Frustrating spins 1/2 on a triangulated polyhedron with 10 vertices

All 10 sites have spin s = 1/2. H = Σ J Sᵢ·Sⱼ over 24 bonds:
J = 2 on 1–2, 1–4, 2–3, 2–7, 2–9, 3–4, 4–7, 4–9
J = 1 on 5–7, 5–9, 6–7, 6–9, 7–8, 7–10, 8–9, 9–10
J = x on 1–9, 2–4, 2–8, 3–7, 4–5, 5–6, 6–10, 8–10
As x rises from 0, bound the first point x* at which the ground state's total spin changes.

Bounds are rounded outwards (lower ones down, upper ones up), and the intercepts and slopes of the states' lines are rounded up. Percentages come from the printed bounds.

Write H = A + xB. For x ≤ 0, Lieb–Mattis applies to the sublattices {1,3,7,9} and {2,4,5,6,8,10}, of spins 4×1/2 = 2 and 6×1/2 = 3, so S = 1. Let E be the lowest energy with S = 1, and F that of the other 5 sectors. Certified diagonalization (<0.1 s) gives, at x = 0:
S | multiplets | energy ≥ | slope ⟨B⟩ ≤
0 | 42 | −7.585 | 0.161
1 | 90 | −8.477 | 1.881
2 | 75 | −7.481 | 1.632
3 | 35 | −5.161 | 1.572
4 | 9 | −0.627 | 1.774
The one sector left out has energy ≥ 5.999.

Split B into solvable pieces, with S(…) summing spins:
  0.5 S₂·S(4,8) ≥ −0.5×(1/2)×(1 + 1) = −0.5; likewise S₄·S(2,5)
  0.5 S₅·S(4,6) ≥ −0.5×(1/2)×(1 + 1) = −0.5; likewise S₈·S(2,10)
  0.5 S₆·S(5,10) ≥ −0.5×(1/2)×(1 + 1) = −0.5; likewise S₁₀·S(6,8)
  S₁·S₉ ≥ −(1/2)×(1/2 + 1) = −0.75; likewise S₃·S₇
Pairs in several pieces get their full J: 2×0.5 = 1 on 2–4, 2–8, 5–6, 6–10 (and pairs equivalent by symmetry). So B ≥ −2×0.5 − 2×0.5 − 2×0.5 − 2×0.75 = −4.5. By Weyl, F ≥ −7.585 − 4.5x while E's state at x = 0 gives E ≤ −8.476 + 1.881x, so x* ≥ 0.891/6.381 ≥ 0.139.

E and F are concave, so they lie above their chords and below their states' lines ⟨A⟩ + x⟨B⟩. The spin holds while one of E's lines is under F's chords, and has changed once one of F's lines is under E's chords. A coarse scan first finds the spin changed at x = 1, so start there.
x = 1: E ≥ −7.104 with line −6.854 − 0.249x, and F ≥ −7.459 (S = 0) with line −7.537 + 0.08x.
  −8.476 + 1.881x minus F's chord is −0.891 at 0 and 0.864 at 1, so x* ≥ 1×0.891/1.755 ≥ 0.50.
  −7.537 + 0.08x minus E's chord is 0.94 at 0 and −0.353 at 1, so x* ≤ 1×0.94/1.293 ≤ 0.73.
x = 0.6: E ≥ −7.377 with line −8.423 + 1.744x, and F ≥ −7.5 (S = 0) with line −7.572 + 0.123x.
  −8.423 + 1.744x minus F's chord is −0.838 at 0 and 0.1234 at 0.6, so x* ≥ 0.6×0.838/0.9614 ≥ 0.5229.
  −7.572 + 0.123x minus E's chord is 0.905 at 0 and −0.1212 at 0.6, so x* ≤ 0.6×0.905/1.0262 ≤ 0.5292.
x = 0.525: E ≥ −7.5092 with line −8.4439 + 1.7805x, and F ≥ −7.5087 (S = 0) with line −7.5758 + 0.1281x.
  [0, 0.525] is safe: at worst, at 0.525, −7.5091 < −7.5087.
  −8.4439 + 1.7805x minus F's chord is −0.0004375 at 0.525 and 0.1244 at 0.6, so x* ≥ 0.525 + 0.075×0.0004375/0.1248375 ≥ 0.5252.
  −7.5758 + 0.1281x minus E's chord is 0.0006525 at 0.525 and −0.12194 at 0.6, so x* ≤ 0.525 + 0.075×0.0006525/0.1225925 ≤ 0.5254.

So 0.5252 ≤ x* ≤ 0.5254. The width is 0.038% of the lower end, and Weyl's bound reached 26% of that end. To first order in x, S = 0 would cross at (−7.585 + 8.477)/(1.881 − 0.161) ≈ 0.519. Classical spins start to cant near 0.549. Further diagonalization finds a ground state with S = 0 at x = 0.527 and 1; S = 1 at x = 1.5; S = 0 at x = 2, 3, 5 and 10.